A ladder of bounds on the lowest ¹A₁, ³B₁ and ¹B₁ levels of Li₂H₂⁶⁺ (pair of crossed bonds R apart, R = 1.25 bohr)

Two electrons move in the continuum around fixed nuclei: the bonds Li(1)–Li(2) and H(1)–H(2) have length R and are perpendicular to each other and to the line between their midpoints, which are R apart, where R = 1.25. In atomic units Ĥ = h₁ + h₂ + 1/r₁₂, with h = −∇²/2 − 3/r_Li(1) − 3/r_Li(2) − 1/r_H(1) − 1/r_H(2). Energies omit the nuclear repulsion, 1/1.25 + 9/1.25 + 4·3/1.531 ≈ 15.838. The point group is C2v, with Li(1) at (0.63, 0, −0.31), Li(2) at (−0.63, 0, −0.31), H(1) at (0, 0.63, 0.94) and H(2) at (0, −0.63, 0.94). In each of the sectors ¹A₁ (totally symmetric), ³B₁ (transforming like x) and ¹B₁, the levels are E₀ ≤ E₁ ≤ …, with each multiplet counted once. Enclose E₀.

Bounds are rounded outwards (lower ones and ρ down, upper ones up). Percentage gaps come from the printed numbers.

The simplest bound unites the centres. With the hydrogen-like g_A = −∇²/2 − 8/r_A, h = (3/8)g_Li(1) + (3/8)g_Li(2) + (1/8)g_H(1) + (1/8)g_H(2), so dropping the repulsion and filling each g's shells gives at least −64 for singlets (1s²) and −40 for triplets (1s 2s). The states of h below −1.48 are counted by the eigenvalues above 1 of its Birman–Schwinger kernel. Expanding that in 2024 Sturmians, with a bound on the rest, shows that eigenvalue number 30 is at most 0.978, so there are only 29: 12×a₁ + 7×b₁ + 7×b₂ + 3×a₂. Gaussian orbitals |i⟩ approximate those, and 3×a₁ + 2×b₁ + b₂ + a₂ more allow for correlation. Bounds on their residuals prove h ≥ Σ eᵢ|i⟩⟨i| − 1.48(1 − P), where P projects on all 36. These are the main ones used below, with their radius about the centre of charge, their mean inverse distance from each kind of centre (which shows where they sit) and their e:

orbital | √⟨r²⟩ | ⟨1/r_Li(1)⟩ | ⟨1/r_H(1)⟩ | e
1a₁ | 0.793 | 1.88 | 0.70 | −8.757
1b₁ | 0.894 | 2.04 | 0.65 | −7.598
2a₁ | 1.15 | 0.88 | 1.19 | −5.210
3a₁ | 1.6 | 0.88 | 0.58 | −3.793
2b₁ | 1.6 | 0.78 | 0.73 | −3.477
3b₁ | 2.0 | 0.74 | 0.45 | −3.031

¹A₁ has 15·16/2 (a₁⊗a₁) + 9·10/2 (b₁⊗b₁) + 8·9/2 (b₂⊗b₂) + 4·5/2 (a₂⊗a₂) = 211 configurations. ³B₁ has 15·9 (a₁⊗b₁) + 8·4 (b₂⊗a₂) = 167 configurations. ¹B₁ has 15·9 (a₁⊗b₁) + 8·4 (b₂⊗a₂) = 167 configurations. Without repulsion a configuration has its bare energy, the sum of its e. A state with an electron outside P is only known to lie above −8.757 − 1.48 = −10.237, a ceiling on every bound from these orbitals. Bazley's projection restores part of the repulsion: by Cauchy–Schwarz, 1/r₁₂ is at least the operator that is (Q r₁₂ Q)⁻¹ on a set Q of configurations and 0 elsewhere, so that replacement lowers every level.

Alone in Q, a configuration is lifted by 1/⟨r₁₂⟩, which is less than its true ⟨1/r₁₂⟩, while the others stay at their bare energies. The lowest few are:

sector | configuration | bare | ⟨r₁₂⟩ | bare + 1/⟨r₁₂⟩ | ⟨1/r₁₂⟩
¹A₁ | (1a₁)² | −8.757 − 8.757 = −17.514 | 0.9568 | −16.47 | 1.42
¹A₁ | (1b₁)² | −7.598 − 7.598 = −15.196 | 1.062 | −14.25 | 1.42
¹A₁ | 1a₁ 2a₁ | −8.757 − 5.210 = −13.967 | 1.335 | −13.22 | 0.953
¹A₁ | 1a₁ 3a₁ | −8.757 − 3.793 = −12.550 | 1.514 | −11.89 | 0.879
³B₁ | 1a₁ 1b₁ | −8.757 − 7.598 = −16.355 | 1.331 | −15.60 | 0.833
³B₁ | 1b₁ 2a₁ | −7.598 − 5.210 = −12.808 | 1.476 | −12.13 | 0.774
³B₁ | 1a₁ 2b₁ | −8.757 − 3.477 = −12.234 | 1.730 | −11.66 | 0.684
³B₁ | 1a₁ 3b₁ | −8.757 − 3.031 = −11.788 | 1.877 | −11.26 | 0.640
¹B₁ | 1a₁ 1b₁ | −8.757 − 7.598 = −16.355 | 0.7032 | −14.93 | 1.93
¹B₁ | 1b₁ 2a₁ | −7.598 − 5.210 = −12.808 | 1.448 | −12.12 | 0.869
¹B₁ | 1a₁ 2b₁ | −8.757 − 3.477 = −12.234 | 1.713 | −11.65 | 0.762
¹B₁ | 1a₁ 3b₁ | −8.757 − 3.031 = −11.788 | 1.863 | −11.25 | 0.713

With Q made of all configurations of the lowest orbitals (160 s in all), each sector's first two levels are bounded as follows:

orbitals | size of Q in ¹A₁ | E₀ ≥ | E₁ ≥ | size of Q in ³B₁ | E₀ ≥ | E₁ ≥ | size of Q in ¹B₁ | E₀ ≥ | E₁ ≥
1 | 1 | −16.469 | −15.196 | 0 | −16.355 | −12.808 | 0 | −16.355 | −12.808
2 | 2 | −16.409 | −14.102 | 1 | −15.604 | −12.808 | 1 | −14.933 | −12.808
3 | 4 | −16.402 | −14.100 | 2 | −15.604 | −12.234 | 2 | −14.922 | −12.234
4 | 5 | −16.399 | −14.099 | 2 | −15.604 | −12.234 | 2 | −14.922 | −12.234
6 | 12 | −16.374 | −14.066 | 4 | −15.580 | −12.234 | 4 | −14.898 | −12.234
9 | 17 | −16.372 | −14.054 | 10 | −15.578 | −12.124 | 10 | −14.880 | −12.103
13 | 34 | −16.364 | −14.038 | 21 | −15.575 | −12.103 | 21 | −14.856 | −12.082
29 | 140 | −16.354 | −14.016 | 105 | −15.567 | −12.096 | 105 | −14.833 | −12.074
32 | 175 | −16.336 | −13.968 | 133 | −15.554 | −12.090 | 133 | −14.796 | −12.065
36 | 211 | −16.313 | −13.924 | 167 | −15.545 | −12.081 | 167 | −14.726 | −12.056

For a normalized ψ of K symmetrized correlated Gaussians, λ = ⟨Ĥ⟩ is an upper bound and r = (Ĥ − λ)ψ is the residual. If λ < ρ ≤ E₁, then (Ĥ − E₀)(Ĥ − ρ) ≥ 0, which gives Temple's E₀ ≥ λ − ‖r‖²/(ρ − λ). Even with half its kinetic energy, h is certified to stay above −14.3. So with T the electrons' kinetic energy and any s > 0, Ĥ + c ≥ (T + s)/2 for c = 28.6 + s/2. Dividing the product by Ĥ + c discounts the residual's short wavelengths, and gives the weighted bound E₀ ≥ λ − μ(ρ + c)/(ρ − λ) for a certified μ ≥ 2⟨r|(T + s)⁻¹|r⟩. Both norms are rounded up far enough to cover the rounding of λ.

¹A₁ has ρ = −13.924, s = 5 and c = 31.1:

K | λ | ‖r‖² | μ | Temple's bound | weighted bound | seconds
4 | −16.154 | 26.5 | 0.180 | −28.1 | −17.541 | 0.1
8 | −16.216 | 15.3 | 0.0528 | −22.90 | −16.612 | 0.3
16 | −16.2357 | 8.59 | 0.0106 | −19.96 | −16.3145 | 0.7
32 | −16.23961 | 3.99 | 0.00131 | −17.97 | −16.24933 | 2.2
64 | −16.24006 | 1.66 | 0.000155 | −16.957 | −16.24121 | 8.3
128 | −16.240114 | 0.654 | 1.80×10⁻⁵ | −16.523 | −16.240248 | 30
256 | −16.2401197 | 0.333 | 3.74×10⁻⁶ | −16.384 | −16.2401475 | 110

In the last row ρ − λ = 2.3161197, so the weighted bound subtracts 3.74×10⁻⁶·17.176/2.3161197 ≤ 0.0000278.

³B₁ has ρ = −12.081, s = 5 and c = 31.1:

K | λ | ‖r‖² | μ | Temple's bound | weighted bound | seconds
4 | −15.456 | 28.3 | 0.113 | −23.85 | −16.093 | 0.1
8 | −15.499 | 13.5 | 0.0257 | −19.45 | −15.643 | 0.3
16 | −15.5092 | 8.13 | 0.00547 | −17.89 | −15.5396 | 0.8
32 | −15.51123 | 2.97 | 0.000632 | −16.378 | −15.51474 | 2.5
64 | −15.511454 | 1.46 | 6.28×10⁻⁵ | −15.938 | −15.511803 | 7.4
128 | −15.5114749 | 0.514 | 7.03×10⁻⁶ | −15.662 | −15.5115139 | 27
256 | −15.51147700 | 0.351 | 1.53×10⁻⁶ | −15.614 | −15.51148549 | 110

In the last row ρ − λ = 3.43047700, so the weighted bound subtracts 1.53×10⁻⁶·19.019/3.43047700 ≤ 0.00000849.

¹B₁ has ρ = −12.056, s = 5 and c = 31.1:

K | λ | ‖r‖² | μ | Temple's bound | weighted bound | seconds
4 | −14.470 | 26.0 | 0.147 | −25.3 | −15.630 | 0.1
8 | −14.519 | 12.3 | 0.0449 | −19.52 | −14.867 | 0.3
16 | −14.5408 | 8.55 | 0.0100 | −17.99 | −14.6175 | 0.6
32 | −14.5446 | 3.43 | 0.00151 | −15.93 | −14.5562 | 2.4
64 | −14.54522 | 1.55 | 0.000165 | −15.168 | −14.54649 | 7.1
128 | −14.545281 | 0.711 | 2.44×10⁻⁵ | −14.831 | −14.545468 | 28
256 | −14.5452884 | 0.318 | 3.48×10⁻⁶ | −14.674 | −14.5453151 | 99

In the last row ρ − λ = 2.4892884, so the weighted bound subtracts 3.48×10⁻⁶·19.044/2.4892884 ≤ 0.0000267.

Here are the lower bounds together. In brackets is each one's gap to the best upper bound, relative to the ionization energy (the ion's ground energy, from a separate trial function, less this level's upper bound: −8.747 + 16.240 = 7.493 for ¹A₁, −8.747 + 15.511 = 6.764 for ³B₁, −8.747 + 14.545 = 5.798 for ¹B₁).

method | ¹A₁ | ³B₁ | ¹B₁
united centres | −64 (637%) | −40 (362%) | −64 (853%)
bare | −17.514 (17%) | −16.355 (12%) | −16.355 (31%)
Bazley, one configuration | −16.469 (3.1%) | −15.604 (1.4%) | −14.933 (6.7%)
Bazley, 36 orbitals | −16.313 (0.97%) | −15.545 (0.50%) | −14.726 (3.1%)
Temple | −16.384 (1.9%) | −15.614 (1.5%) | −14.674 (2.2%)
weighted | −16.2401475 (0.00037%) | −15.51148549 (0.00013%) | −14.5453151 (0.00046%)
E₀ ∈ | [−16.2401475, −16.2401197] | [−15.51148549, −15.51147700] | [−14.5453151, −14.5452884]

³B₁ − ¹A₁ is in [0.72863421, 0.72867050], and the first row whose bound on ³B₁ proves that order is "Bazley, one configuration". ¹B₁ − ¹A₁ is in [1.6948046, 1.6948591], and the first row whose bound on ¹B₁ proves that order is "Bazley, one configuration". Adding at least 15.838 for the centres puts ¹A₁ above −0.403, at least 8.597 above separated ground-state Li²⁺ + Li²⁺ + H⁺ + H⁺ (−9/2 − 9/2 = −9). Adding at least 15.838 for the centres puts ³B₁ above 0.326, at least 9.326 above separated ground-state Li²⁺ + Li²⁺ + H⁺ + H⁺. The lowest triplet is ³B₁, as the same methods give ³A₁ ≥ −13.225, ³B₂ ≥ −12.646 and ³A₂ ≥ −11.510. The last trial functions have these means, which are not bounds (Σ runs over the electrons, and equivalent centres are averaged):

state | kinetic energy | r₁₂ | 1/r₁₂ | Σ1/r_Li(1) | Σ1/r_H(1)
¹A₁ | 7.568 | 1.13 | 1.121 | 3.690 | 1.393
³B₁ | 9.715 | 1.37 | 0.807 | 3.891 | 1.344
¹B₁ | 8.372 | 0.813 | 1.648 | 3.639 | 1.366